Moment hierarchy for the transverse-field Ising ferromagnet on the bilayer anisotropic triangular lattice, J = (−0.4, −0.8, −1), h = 2

Spins 1/2 with Pauli matrices X, Y, Z sit on the infinite bilayer anisotropic triangular lattice. Its 2D cell has two sites (A1, A2), and A1(0,1) is A1 shifted by (0,1) cells. Each cell's seven bonds form three symmetry classes:
class 1, J₁ = −0.4: A1–A1(0,1), A1–A1(1,−1), A2–A2(0,1), A2–A2(1,−1) (in a layer, making separate nets)
class 2, J₂ = −0.8: A1–A1(1,0), A2–A2(1,0) (in a layer, making chains)
class 3, J₃ = −1: A1–A2 (rungs, making dimers)
H = Σ J ZᵢZⱼ − h Σ Xᵢ counts each bond once, with h = 2. Bound the ground-state energy per site, e.

Bounds and proved ranges are rounded outwards (lower ends down, upper ends up). Gaps and percentages come from the printed numbers.

Let z₁, z₂, z₃ be the means of ⟨ZZ⟩ over each class and x that of ⟨X⟩ over the sites. Then e = −0.8 z₁ − 0.8 z₂ − 0.5 z₃ − 2x. Squares give a first bound. Products are symmetrized, so that anticommuting strings cancel, and a string outside H is bounded by ±1.
Call A1 site 0 and A1(0,1), A1(0,−1), A1(1,−1), A1(−1,1), A1(1,0), A1(−1,0), A2 sites 1 to 7, with T₁ = Z₀Z₁+Z₀Z₂+Z₀Z₃+Z₀Z₄, T₂ = Z₀Z₅+Z₀Z₆, T₃ = Z₀Z₇ and T₄ = X₀. For V = −1.5 + 0.12 T₁ + 0.21 T₂ + 0.26 T₃ + T₄,
  0 ≤ V² = 2.25 − 0.36 T₁ − 0.63 T₂ − 0.78 T₃ − 3T₄ + 0.0144 T₁² + 0.0504 T₁T₂ + 0.0624 T₁T₃ + 0.24 T₁T₄ + 0.0441 T₂² + 0.1092 T₂T₃ + 0.42 T₂T₄ + 0.0676 T₃² + 0.52 T₃T₄ + T₄².
On average T₁ = 4z₁, T₂ = 2z₂, T₃ = z₃, T₄ = x, T₁² ≤ 12 + 4z₂, T₁T₂ ≤ 4 + 4z₁, T₁T₃ ≤ 4, T₁T₄ = 0, T₂² ≤ 4, T₂T₃ ≤ 2, T₂T₄ = 0, T₃² = 1, T₃T₄ = 0 and T₄² = 1, so −1.2384 z₁ − 1.2024 z₂ − 0.78 z₃ − 3x ≥ −4.3364.
Multiplying by 0.646 gives e ≥ −2.80132 + R, with the remainder R = 0.000007 z₁ − 0.02325 z₂ + 0.00388 z₃ − 0.062 x (rounded away from zero). Since z₁ ≥ −1, z₂ ≤ 1, z₃ ≥ −1 and x ≤ 1, R ≥ −0.08914. So e ≥ −2.8905.

Any state bounds e from above. These repeat a unit along the given cell vectors, perhaps with commuting or disjoint gates on top, so that interval arithmetic can evaluate them on the infinite lattice.
optimized unit | repeated by | e ≤
two unentangled spins | (1,0) (0,1) | −2.5761
two spins with 7 commuting gates exp(−iθSᶻSᶻ), one a bond, in local axes | (1,0) (0,1) | −2.5817
one 16-site cluster | (3,−2) (1,2) | −2.5805
one 16-site cluster joined by four 4-site gates | (3,−2) (1,2) | −2.5817

The matrix ⟨P†Q⟩ over any list of operators is positive semidefinite in every state. A ground state averaged over symmetries keeps its energy, so entries can be equated under translations and 8 point operations, and many vanish or coincide by spin symmetries and time reversal. Optimizing over the remaining entries, or moments, is a semidefinite program, whose dual certificate is verified in interval arithmetic. The list is centred on A1, with 1 included, and reach is the sum of an operator's sites' distances from the centre, in bonds. For example, with A1, A1(0,1), A1(1,0), A2 as sites 0 to 3, the matrix's real part includes
P \ Q | Z₀ | Z₁ | Z₂ | Z₃ | iY₀
Z₀ | 1 | z₁ | z₂ | z₃ | x
Z₁ | z₁ | 1 | z₁ | ⟨Z₁Z₃⟩ | 0
Z₂ | z₂ | z₁ | 1 | ⟨Z₂Z₃⟩ | 0
Z₃ | z₃ | ⟨Z₁Z₃⟩ | ⟨Z₂Z₃⟩ | 1 | 0
iY₀ | x | 0 | 0 | 0 | 1

rung | operators added (how many) | moments | e ≥ | relative gap to −2.5817 | uncertified z₁, z₂, z₃, x | seconds
1 | X, Y, Z to reach 1 (24); H's own bond strings to reach 1 (7) | 39 | −2.6444 | 2.4% | 0.73, 0.75, 0.75, 0.54 | <0.1
2 | X, Y, Z to reach 3 (168); H's own bond strings to reach 4 (61) | 442 | −2.6064 | 0.96% | 0.75, 0.76, 0.77, 0.51 | 0.4
3 | other Pauli strings on bonds to reach 2 (104) | 1182 | −2.5876 | 0.23% | 0.75, 0.76, 0.76, 0.50 | 2
4 | X, Y, Z to reach 4 (294); H's own bond strings to reach 6 (151); other Pauli strings on bonds to reach 4 (488) | 4403 | −2.5841 | 0.093% | 0.76, 0.76, 0.77, 0.49 | 49

Starting from rung 3's −2.5876, each group of operators is either dropped or extended by one shell, and the extensions' gains were used to choose rung 4:
operators | e ≥ if dropped | next reach (how many) | moments | e ≥ if extended
X, Y, Z | −2.6010 | 4 (294) | 1647 | −2.5868
H's own bond strings | −2.5877 | 5 (121) | 1512 | −2.5874
other Pauli strings on bonds | −2.6064 | 3 (344) | 2568 | −2.5847
Dropping other Pauli strings on bonds costs most, 0.0188 or 319% of that rung's gap. Of the extensions that were run, that of other Pauli strings on bonds gains most, 0.0029 or 49% of that rung's gap.

Rung 4 raises the −2.8905 worked out above to −2.5841, with a separate certificate that isn't printed. So −2.5841 ≤ e ≤ −2.5817, which is 0.0056 to 0.0080 below the unentangled state's −2.5761. Quantum Monte Carlo on 968 sites at temperature 1/10 gives an uncertified −2.5820 ± 0.0007. Minimizing and maximizing a mean under rung 3 and e ≤ −2.5817 bounds it too.
symmetry-averaged mean | rung 4, uncertified | best trial state | proved range
z₁ | 0.758 | 0.762 | 0.695 to 0.807
z₂ | 0.763 | 0.766 | 0.703 to 0.811
z₃ | 0.765 | 0.768 | not run
x | 0.492 | 0.488 | 0.441 to 0.553
ZZ on A1–A2(1,0) (2 steps) | 0.756 | not run | 0.690 to 0.808
ZZ on A1–A2(0,1) (2 steps) | 0.754 | not run | 0.688 to 0.806
ZZ on A1–A2(1,1) (3 steps) | 0.754 | not run | 0.683 to 0.806
ZZ on A1–A2(1,−2) (3 steps) | 0.753 | not run | not run
ZZ on A1–A2(2,1) (4 steps) | 0.753 | not run | not run

At other values of h, rung 3 and a state with commuting gates, its repeating unit and angles chosen afresh for each row, give these bounds, beside the rung's uncertified means:
h | e ≥ | e ≤ | relative gap | z₁ | z₂ | z₃ | x | ZZ on A1–A2(1,0)
0.5 | −2.1299 | −2.1297 | 0.0094% | 0.99 | 0.99 | 0.99 | 0.12 | 0.99
1 | −2.2200 | −2.2193 | 0.032% | 0.94 | 0.94 | 0.94 | 0.24 | 0.94
1.5 | −2.3718 | −2.3696 | 0.093% | 0.87 | 0.87 | 0.87 | 0.37 | 0.87
2.5 | −2.8696 | −2.8578 | 0.41% | 0.60 | 0.62 | 0.62 | 0.63 | 0.60
3 | −3.2199 | −3.2007 | 0.60% | 0.42 | 0.44 | 0.45 | 0.77 | 0.40
4 | −4.1080 | −4.0950 | 0.32% | 0.10 | 0.14 | 0.16 | 0.96 | 0.07